Moment hierarchy for the spin-1/2 Heisenberg model on the pendant-spin hyperkagome lattice, J = (1, 1)

Spins 1/2 sit on the infinite hyperkagome lattice with one extra site hanging from every site. Its 3D cell has twelve sites (A1 to A6, B1 to B6), and A4(0,1,0) is A4 shifted by (0,1,0) cells. Each cell's 18 bonds form two symmetry classes:
class 1, J₁ = 1: A1–A2, A1–A3, A1–A4, A1–A5, A2–A4(0,1,0), A2–A5, A2–A6(0,1,0), A3–A4, A3–A5(0,0,1), A3–A6(−1,0,0), A4–A6, A5–A6(−1,0,−1) (making a connected net)
class 2, J₂ = 1: A1–B1, A2–B3, A3–B5, A4–B4, A5–B2, A6–B6 (to the pendant sites, making dimers)
H = Σ J Sᵢ·Sⱼ counts each bond once, with ħ = 1. Bound the ground-state energy per site, e.

Bounds and proved ranges are rounded outwards (lower ends down, upper ends up), and a tiny safety margin can shift even round values. Gaps and percentages come from the printed numbers.

Let c₁, c₂ be the means of ⟨S·S⟩ over each class. Then e = c₁ + 0.5 c₂. Squares give a first bound. Their four-spin terms cancel by S×S = iS, and an unbonded pair is given its extreme S·S.
Let S be A1's spin, and L₁ the sum over A2, A3, A4, A5 and L₂ the spin of B1. For U = −2S − 0.2 L₁ − 0.5 L₂ + iS×(0.4 L₁ + L₂) and V = 1 + S·(0.4 L₁ + L₂),
  0 ≤ U†·U + V² = 4 + 2.88 S·L₁ + 6S·L₂ + 0.16 L₁² + 0.8 L₁·L₂ + L₂².
On average S·L₁ = 4c₁, S·L₂ = c₂, L₁² ≤ 5 + 4c₁, L₁·L₂ ≤ 1 and L₂² = 0.75, so 12.16 c₁ + 6c₂ ≥ −6.35.
Multiplying by 0.08224 gives e ≥ −0.52223 + R, with the remainder R = −0.00004 c₁ + 0.00656 c₂ (rounded away from zero). Since c₁ ≤ 1/4 and c₂ ≥ −3/4, R ≥ −0.00493. So e ≥ −0.5272.

Any state bounds e from above. These repeat a unit along the given cell vectors, perhaps with commuting or disjoint gates on top, so that interval arithmetic can evaluate them on the infinite lattice.
optimized unit | repeated by | e ≤
twelve unentangled spins | (1,0,0) (0,1,0) (0,0,1) | −0.25 + 10⁻⁶
twelve spins with 18 commuting gates exp(−iθSᶻSᶻ), one a bond, in local axes | (1,0,0) (0,1,0) (0,0,1) | −0.3915
one 14-site and one 10-site cluster | (1,1,2) (1,0,0) (0,1,0) | −0.4259
one 14-site and one 10-site cluster joined by three 4-site gates | (1,1,2) (1,0,0) (0,1,0) | −0.4446

The matrix ⟨P†Q⟩ over any list of operators is positive semidefinite in every state. A ground state averaged over symmetries keeps its energy, so entries can be equated under translations and 24 point operations, and many vanish or coincide by spin symmetries and time reversal. Optimizing over the remaining entries, or moments, is a semidefinite program, whose dual certificate is verified in interval arithmetic. Lists are centred on A1 and B1, with 1 included, and reach is the sum of an operator's sites' distances from the centre, in bonds. For example, with A1, A2, B1 as sites 0 to 2, the matrix's real part, summed over components, includes
P \ Q | S₀ | S₁ | S₂ | iS₀×S₁ | iS₀×S₂
S₀ | 3/4 | c₁ | c₂ | −c₁ | −c₂
S₁ | c₁ | 3/4 | ⟨S₁·S₂⟩ | c₁ | 0
S₂ | c₂ | ⟨S₁·S₂⟩ | 3/4 | 0 | c₂
iS₀×S₁ | −c₁ | c₁ | 0 | 3/8 − (1/2)c₁ | (1/2)⟨S₁·S₂⟩
iS₀×S₂ | −c₂ | 0 | c₂ | (1/2)⟨S₁·S₂⟩ | 3/8 − (1/2)c₂

rung | operators added (how many at each centre) | moments | e ≥ | relative gap to −0.4446 | uncertified c₁, c₂ | seconds
1 | Sᵢ to reach 1 (6+2) | 5 | −0.7501 | 69% | −0.38, −0.75 | <0.1
2 | Sᵢ to reach 4 (90+42) | 180 | −0.7501 | 69% | −0.38, −0.75 | 0.1
3 | Sᵢ·Sⱼ on bonds to reach 4 (23+7) | 213 | −0.5654 | 27% | −0.25, −0.63 | 0.2
4 | Sᵢ×Sⱼ on bonds to reach 5 (47+19) | 428 | −0.4622 | 4.0% | −0.16, −0.60 | 0.5
5 | rank-2 SᵢSⱼ on bonds to reach 4 (23+7) | 428 | −0.4622 | 4.0% | −0.16, −0.60 | 0.6
6 | products of spins two steps apart to reach 3 (96+12) | 942 | −0.4613 | 3.8% | −0.16, −0.61 | 2
7 | three-spin products to reach 2 (40+0) | 1374 | −0.4575 | 2.9% | −0.15, −0.62 | 3
8 | Sᵢ·Sⱼ on bonds to reach 6 (55+23); Sᵢ×Sⱼ on bonds to reach 6 (55+23); rank-2 SᵢSⱼ on bonds to reach 6 (55+23); products of spins two steps apart to reach 4 (192+60); three-spin products to reach 5 (184+40) | 4449 | −0.4558 | 2.5% | −0.14, −0.63 | 55
Rank 2 is the symmetric traceless part of the tensor product, and pairs two steps apart get all three products. Three-spin products live on connected triples, as Sᵢ(Sⱼ·Sₖ) and Sᵢ·(Sⱼ×Sₖ). The levels of a two-arm star require c₁ + c₂ ≥ −1, but rungs 1 and 2 have −1.13 and −1.13. Rung 3 has −0.88.

Starting from rung 7's −0.4575, each group of operators is either dropped or extended by one shell, and the extensions' gains were used to choose rung 8:
operators | e ≥ if dropped | next reach (how many) | moments | e ≥ if extended
Sᵢ | −0.4619 | 5 (176+90) | 2110 | −0.4575
Sᵢ·Sⱼ on bonds | −0.4576 | 5 (47+19) | 1533 | −0.4574
Sᵢ×Sⱼ on bonds | −0.4617 | 6 (55+23) | 1480 | −0.4575
rank-2 SᵢSⱼ on bonds | −0.4575 | 5 (47+19) | 1533 | −0.4575
products of spins two steps apart | −0.4585 | 4 (192+60) | 2130 | −0.4572
three-spin products | −0.4613 | 3 (88+16) | 1583 | −0.4565
Dropping Sᵢ costs most, 0.0044 or 34% of that rung's gap. Of the extensions that were run, that of three-spin products gains most, 0.001 or 7.8% of that rung's gap. Adding Sᵢ·Sⱼ on bonds gained 0.1847 at first, but only 0.0001 of that is lost by dropping them now.

Rung 8 raises the −0.5272 worked out above to −0.4558, with a separate certificate that isn't printed. So −0.4558 ≤ e ≤ −0.4446, which is 0.1946 to 0.2058 below the unentangled state's −0.25. Diagonalizing 12 sites with periods (1,0,0) (0,1,0) (0,0,1) gives an uncertified −0.4489. Minimizing and maximizing a mean under rung 7 and e ≤ −0.4446 bounds it too.
symmetry-averaged mean | rung 8, uncertified | best trial state | proved range
c₁ | −0.142 | −0.119 | −0.189 to −0.094
c₂ | −0.627 | −0.651 | −0.701 to −0.511
S·S on A1–B2 (2 steps) | 0.112 | not run | 0.079 to 0.134
S·S on A1–A6 (2 steps) | 0.030 | not run | −0.055 to 0.130
S·S on A1–B6 (3 steps) | −0.031 | not run | −0.173 to 0.087
S·S on A1–B2(0,0,1) (3 steps) | −0.031 | not run | −0.164 to 0.090
S·S on A1–B2(0,−1,0) (4 steps) | 0.011 | not run | not run

At other values of the spin S, rung 7 and a state with commuting gates, its repeating unit and angles chosen afresh for each row, give these bounds, beside the rung's uncertified means, all divided by S²:
S | e/S² ≥ | e/S² ≤ | relative gap | c₁ | c₂ | S·S on A1–B2
1 | −1.3970 | −1.2332 | 13% | −0.59 | −1.62 | 0.49
3/2 | −1.2584 | −1.1504 | 9.4% | −0.56 | −1.39 | 0.50
2 | −1.1909 | −1.1110 | 7.2% | −0.55 | −1.28 | 0.50
5/2 | −1.1511 | −1.0880 | 5.8% | −0.54 | −1.22 | 0.50
3 | −1.1249 | −1.0729 | 4.8% | −0.53 | −1.18 | 0.50